Sturmian bounds for H₇⁶⁺ as a piece of the face-centred cubic lattice

Nuclei 1–7, each of charge 1, are fixed at (0,1,1), (1,0,1), (1,1,0), (1,2,1), (2,2,0), (2,3,1) and (3,2,1), in units of 3/√2. An electron in ℝ³, at distances r₁, …, r₇ from them, has H = −½Δ − 1/r₁ − … − 1/r₇ in atomic units. We enclose its ground energy E.

Bounds are rounded outwards (lower ones down, upper ones up), and the ratios Mv/v up for E's lower bound and down for its upper one. Gaps and percentages of −E come from the printed bounds.

The point group Cs makes the sites within {1,6}, {2,7} and {3,5} equivalent. The table gives the distances Rᵢⱼ, the potential of the other charges Zⱼ, and ⟨H⟩ (rounded up) in each nucleus's own 1s orbital. Distances, overlaps and matrices are shown rounded, but used unrounded.
site | to 1 | to 2 | to 3 | to 4 | to 5 | to 6 | to 7 | Σ Zⱼ/Rᵢⱼ | 1s energy
1 | 0 | 3 | 3 | 3 | 5.20 | 6 | 6.71 | 1.51 | −1.99
2 | 3 | 0 | 3 | 4.24 | 5.20 | 6.71 | 6 | 1.41 | −1.90
3 | 3 | 3 | 0 | 3 | 3 | 5.20 | 5.20 | 1.72 | −2.20
4 | 3 | 4.24 | 3 | 0 | 3 | 3 | 4.24 | 1.80 | −2.29
Site 4 gives E ≤ −2.29, and merging all 7 units of charge gives E ≥ −24.5.

In the inner product of −½Δ + k²/2, k/rᵢ = Σₙ Pᵢₙ/n, where Pᵢₙ projects on the n² Sturmians of shell n about site i (hydrogen orbitals, all with exponent k). So H ≥ −k²/2 exactly when K = Σ ZᵢPᵢₙ/n is at most k (Birman–Schwinger). Past shell N, replacing 1/n by 1/(N+1) raises K and gives a lower bound on E, while replacing it by 0 gives an upper bound. As Σₙ Pᵢₙ = 1, either leaves a finite matrix.

For N = 1, K ≤ 3.5 + ½Σ ZᵢPᵢ₁, and that sum's nonzero eigenvalues are those of Mᵢⱼ = S(Rᵢⱼ)Zⱼ, with the overlap S(R) = (1+kR)e^(−kR). For a positive v, the top one lies between the least and greatest (Mv)ᵢ/vᵢ (Collatz–Wielandt). At k = 4.1, S(3) = 6.1×10⁻⁵ and the rest are under 0.0005. With v = 1 the greatest ratio is 1.001. So K ≤ 3.5 + 1.001/2 ≤ 4.1, and E ≥ −8.405.
For the upper bound, K ≥ Σ ZᵢPᵢ₁. At k = 1.3, S(3) = 0.099, S(4.24) = 0.026, S(5.20) = 0.0090, S(6) = 0.0036 and S(6.71) = 0.0016. Here are M, with its columns summed over equivalent sites, and a v:
M | 1,6 | 2,7 | 3,5 | 4 | v | Mv/v
1 | 1.004 | 0.101 | 0.108 | 0.099 | 1 | 1.519
2 | 0.101 | 1.004 | 0.108 | 0.026 | 1 | 1.373
3 | 0.108 | 0.108 | 1.099 | 0.099 | 2 | 1.306
4 | 0.198 | 0.052 | 0.198 | 1 | 2 | 1.323
So K reaches 1.306 ≥ 1.3, and E ≤ −0.845.

More shells, with k tuned, give these bounds in interval arithmetic. Only functions invariant under Cs are needed, as the ground state is positive.
N | functions | tail 7/(N+1) | lower | upper | gap/(−E) | time
1 | 4 | 7/2 | −8.01 | −0.88 | 291% | 60 ms
2 | 19 | 7/3 | −4.51 | −1.25 | 133% | 60 ms
3 | 52 | 7/4 | −3.19 | −1.67 | 62% | 60 ms
4 | 110 | 7/5 | −2.70 | −2.00 | 29% | 90 ms
6 | 329 | 1 | −2.50 | −2.36 | 5.7% | 0.3 s
8 | 732 | 7/9 | −2.474 | −2.436 | 1.6% | 1.3 s
11 | 1804 | 7/12 | −2.465 | −2.451 | 0.57% | 7.4 s
From N = 6 to 11 the gap falls like N^−3.8. The upper bound passes site 4's −2.29 by N = 6. An uncertified Ritz calculation in 337 Gaussians gives −2.460.

A cut only misprices the weight beyond it. Here, uncertified, are the N = 11 trial state's weights ⟨Pᵢₙ⟩ in percent, the Gaussians' ⟨1/rᵢ⟩ = −∂E/∂Zᵢ, and the same derivative of the N = 2 lower bound.
site | n=1 | 2 | 3 | 4 | 5 | 6 | 7 | n>7 | ⟨1/rᵢ⟩ | at N=2
1 | 2.2 | 6.0 | 15.3 | 25.4 | 24.1 | 13.6 | 6.3 | 7.1 | 0.329 | 1.23
2 | 0.7 | 2.5 | 8.5 | 19.1 | 25.6 | 21.2 | 12.3 | 10.1 | 0.272 | 1.11
3 | 12.1 | 17.8 | 23.9 | 24.4 | 14.2 | 4.0 | 1.3 | 2.3 | 0.510 | 1.40
4 | 24.2 | 26.2 | 23.6 | 16.7 | 6.2 | 1.0 | 0.8 | 1.3 | 0.667 | 1.46
So ⟨−½Δ⟩ ≈ −2.460 + 2×0.329 + 2×0.272 + 2×0.510 + 0.667 ≈ 0.43. Cutting only some sites from 8 shells to 2 drops the lower bound from −2.474 to −2.929 for {2,7} (19% of −E), −2.844 for {1,6} (15%), −2.722 for {3,5} (10%) and −2.539 for {4} (2.7%).

Changing the charge of {4}, at N = 8:
charge | E
0.25 | [−2.117, −2.075]
0.5 | [−2.218, −2.178]
0.75 | [−2.331, −2.294]
1 | [−2.474, −2.436]
1.25 | [−2.693, −2.627]
1.5 | [−3.03, −2.88]
E is concave in it, with slope −⟨1/r₄⟩. So the chords from 1 to 0.5 and 1.25 prove 0.43 ≤ ⟨1/r₄⟩ ≤ 1.03.